A stack of four layers of electrons

Fermions with the Coulomb interaction fill parallel planes, each with density 1/(πr_s²) and a neutralizing background in that plane, with no tunnelling. In Hartree units, we bound the ground-state energy per particle, ε, for d = 5, 8 and 20.

Layer | Height z | Charge | r_s | Flavours | Principal masses
1 | 0 | −1 | 6 | 1 | 1
2 | d | −1 | 15 | 2 | 1, 4
3 | 2d | −1 | 10 | 4 | 0.5
4 | 3d | −1 | 15 | 6 | 0.5

Bounds on ε are rounded outwards (lower ones down, upper ones up). Gaps and the trial's gain come from the printed numbers.

A layer with ν flavours has kinetic energy at least t = 1/(ν m r_s²), and its Fermi sea has the exchange energy −8/(3π√ν r_s), with m the masses' geometric mean and exchange reduced by the ellipse. From above, each layer is independently a sea, a polarized sea or a crystal (a polarized determinant of Gaussians on a triangular lattice). Let x be its share of the particles.

Layer | Share x | t | Exchange | Best state | Kinetic | Potential
1 | 25/42 | 0.0278 | −0.141 | crystal | 0.0352 | −0.1530
2 | 4/42 | 0.00111 | −0.0388 | crystal | 0.00657 | −0.0675
3 | 9/42 | 0.00500 | −0.0424 | crystal | 0.0252 | −0.0917
4 | 4/42 | 0.00148 | −0.0231 | crystal | 0.0128 | −0.0629
So Σxt = 0.0179 and ε ≤ −0.094.

From below (Onsager, Lieb–Narnhofer), smear each charge of layer i, and its background, over a ball of radius Rᵢ, and let zᵢⱼ be the layers' distances. By Newton's theorem that can only lower repulsion. The smeared energy is positive, once the self-energies 3x/(5R) are added. A sheet's potential is −2πn|z|, so unsmearing the backgrounds costs xᵢ⟨|zᵢⱼ + h − h′| − zᵢⱼ⟩/r_s,j² for each ordered pair of layers, h and h′ being heights in their balls. Within a layer that's 18xR/(35r_s²). For hollow shells 3/5 and 18/35 become 1/2 and 2/3.

d = 5 | 1 | 2 | 3 | 4
R | 6.2 | 6.9 | 8.2 | 9.6
R/r_s | 1.0 | 0.46 | 0.82 | 0.64
self-energy | 0.0576 | 0.0083 | 0.0157 | 0.0060
own background | 0.0527 | 0.0015 | 0.0090 | 0.0021
The overlap 1–2 (6.2 + 6.9 > 5) costs 0.0024, 3–4 (8.2 + 9.6 > 5) costs 0.0022, 2–3 (6.9 + 8.2 > 5) costs 0.0014 and 1–3 (6.2 + 8.2 > 10) costs 0.0002. The remaining overlaps 1–4 and 2–4 together cost less than 0.0001. So ε ≥ 0.0179 − 0.0876 − 0.0653 − 0.0063, which certifies −0.142.

d = 8 | 1 | 2 | 3 | 4
R | 6.4 | 8.7 | 9.2 | 11.1
R/r_s | 1.1 | 0.58 | 0.92 | 0.74
self-energy | 0.0558 | 0.0066 | 0.0140 | 0.0051
own background | 0.0544 | 0.0019 | 0.0101 | 0.0024
The overlap 3–4 (9.2 + 11.1 > 8) costs 0.0012, 1–2 (6.4 + 8.7 > 8) costs 0.0008 and 2–3 (8.7 + 9.2 > 8) costs 0.0007. The remaining overlap 2–4 costs less than 0.0001. So ε ≥ 0.0179 − 0.0815 − 0.0688 − 0.0028, which certifies −0.136.

d = 20 | 1 | 2 | 3 | 4
R | 6.5 | 15.6 | 10.7 | 15.7
R/r_s | 1.1 | 1.0 | 1.1 | 1.0
self-energy | 0.0549 | 0.0037 | 0.0120 | 0.0036
own background | 0.0553 | 0.0034 | 0.0118 | 0.0034
The overlaps 1–2, 2–3 and 3–4 together cost less than 0.0001. So ε ≥ 0.0179 − 0.0742 − 0.0739 − 0.0001, which certifies −0.131.

ε ≥ | d = 5 | d = 8 | d = 20
equal shells | −0.151 (R = 5.5) | −0.145 (R = 5.9) | −0.144 (R = 6.2)
unequal shells | −0.148 | −0.142 | −0.137
unequal balls | −0.142 | −0.136 | −0.131
best gap/0.112, the trial's gain over Σxt | 43% | 38% | 33%